Two proposed lower bounds for BeHe⁵⁺ at R = 0.62

In atomic units and in the continuum, h = −∇²/2 − 4/r₁ − 2/r₂, with the centres fixed 0.62 apart. E is its lowest level.
Test these claims.
(a) The first atom has at least −8, and by Newton's theorem its cloud feels at most 2/0.62 from the other centre, so E ≥ −8 − 2/0.62.
(b) By Teller's theorem the total energy, with the repulsion 8/0.62, is at least that of the separated parts, so E ≥ −8 − 8/0.62.

Final and intermediate bounds are rounded outwards (lower ones down, upper ones up) unless marked otherwise, with their coefficients and those of P rounded in the safe direction. The gap comes from the printed bounds.

1. A bound that holds. Put ξ = (r₁ + r₂)/0.62, η = (r₂ − r₁)/0.62, x = (1 − η)/2 and ψ = (ξ + c)^σ·e^(βη − pξ)P(x), with σ = 3.72/(2p) − 1. Then hψ/ψ + 2p²/0.62² = (GP/P − f)/(2r₁r₂), where y = 1/(ξ + c),
f = σ[2pc + σ + 1 − 2(p(c² − 1) + cσ)y + (σ − 1)(c² − 1)y²] and GP = x(1 − x)(4(p² − β²)P + 4βP′ − P″) + (1 − 2x)((2β − 1.24)P − P′).
By Barta's inequality, P > 0 and GP ≥ P·max f prove that h is at least −2p²/R², with R the distance between the centres. P comes from the power series, and a polynomial is nonnegative on [0, 1] if its coefficients' running sums are.
At p = 1.5, σ = 3.72/3 − 1 = 0.24, and c = 0.9 gives f ≤ 0.946 + 0.034y + 0.035y² ≤ 0.974 for 0 < y ≤ 1/1.9.
With β = 0.8, P = 1 − 0.62x + 0.72x² + 0.05x³ + 0.28x⁴ has GP − 0.974P = 0.006 − 0.00332x + 0.03352x² + 0.0725x³ + 4.18128x⁴ − 2.3044x⁵ − 1.8032x⁶, with running sums 0.006, 0.00268, 0.0362, 0.1087, 4.28998, 1.98558, 0.18238.
So E ≥ −2·1.5²/0.62² = −11250/961 ≥ −11.707.

2. A trial state. Take e^(−1.4ξ)Y with Y = 1 + 0.8η + 0.6η² + 0.2η³. The volume element is (ξ² − η²)dξ dη. So for charges Z₁ and Z₂ and a decay rate w in ξ, ⟨h⟩ = 2⟨w²(ξ² − 1) + (1 − η²)Y′²/Y² − R(Z₁ + Z₂)ξ − R(Z₁ − Z₂)η⟩/(R²⟨ξ² − η²⟩), with separate averages over ξ and η. The weight e^(−2.8ξ) on ξ > 1 gives ⟨ξ⟩ = 19/14 and ⟨ξ²⟩ = 193/98. Also
Y² = 1 + 1.6η + 1.84η² + 1.36η³ + 0.68η⁴ + 0.24η⁵ + 0.04η⁶ and (1 − η²)Y′² = 0.64 + 1.92η + 1.76η² − 0.48η³ − 2.04η⁴ − 1.44η⁵ − 0.36η⁶.
The weight Y² has mean 4607/2625 on |η| < 1, and gives ⟨η⟩ = 2204/4607, ⟨η²⟩ = 6323/13821 and ⟨(1 − η²)Y′²/Y²⟩ = 2014/4607. So
⟨h⟩ ≈ 2(1.4²·0.96939 + 0.437161 − 3.72·1.35714 − 1.24·0.478402)/(0.62²(1.96939 − 0.457492)), and ⟨h⟩ ≤ −11.372.

3. The claims.
(a) comes to −11.226 (rounded down), and is false: the trial state lies at least 0.146 below it. Newton's theorem needs a spherical cloud, and the electron can move towards the other centre.
(b) comes to −20.903 (rounded up). That's true, as E ≥ −11.707, but the argument fails. Teller's theorem is about the Thomas–Fermi functional, not the Schrödinger equation.

Result: −11.707 ≤ E ≤ −11.372. The gap is 2.9% of the trial state's total binding, 11.372.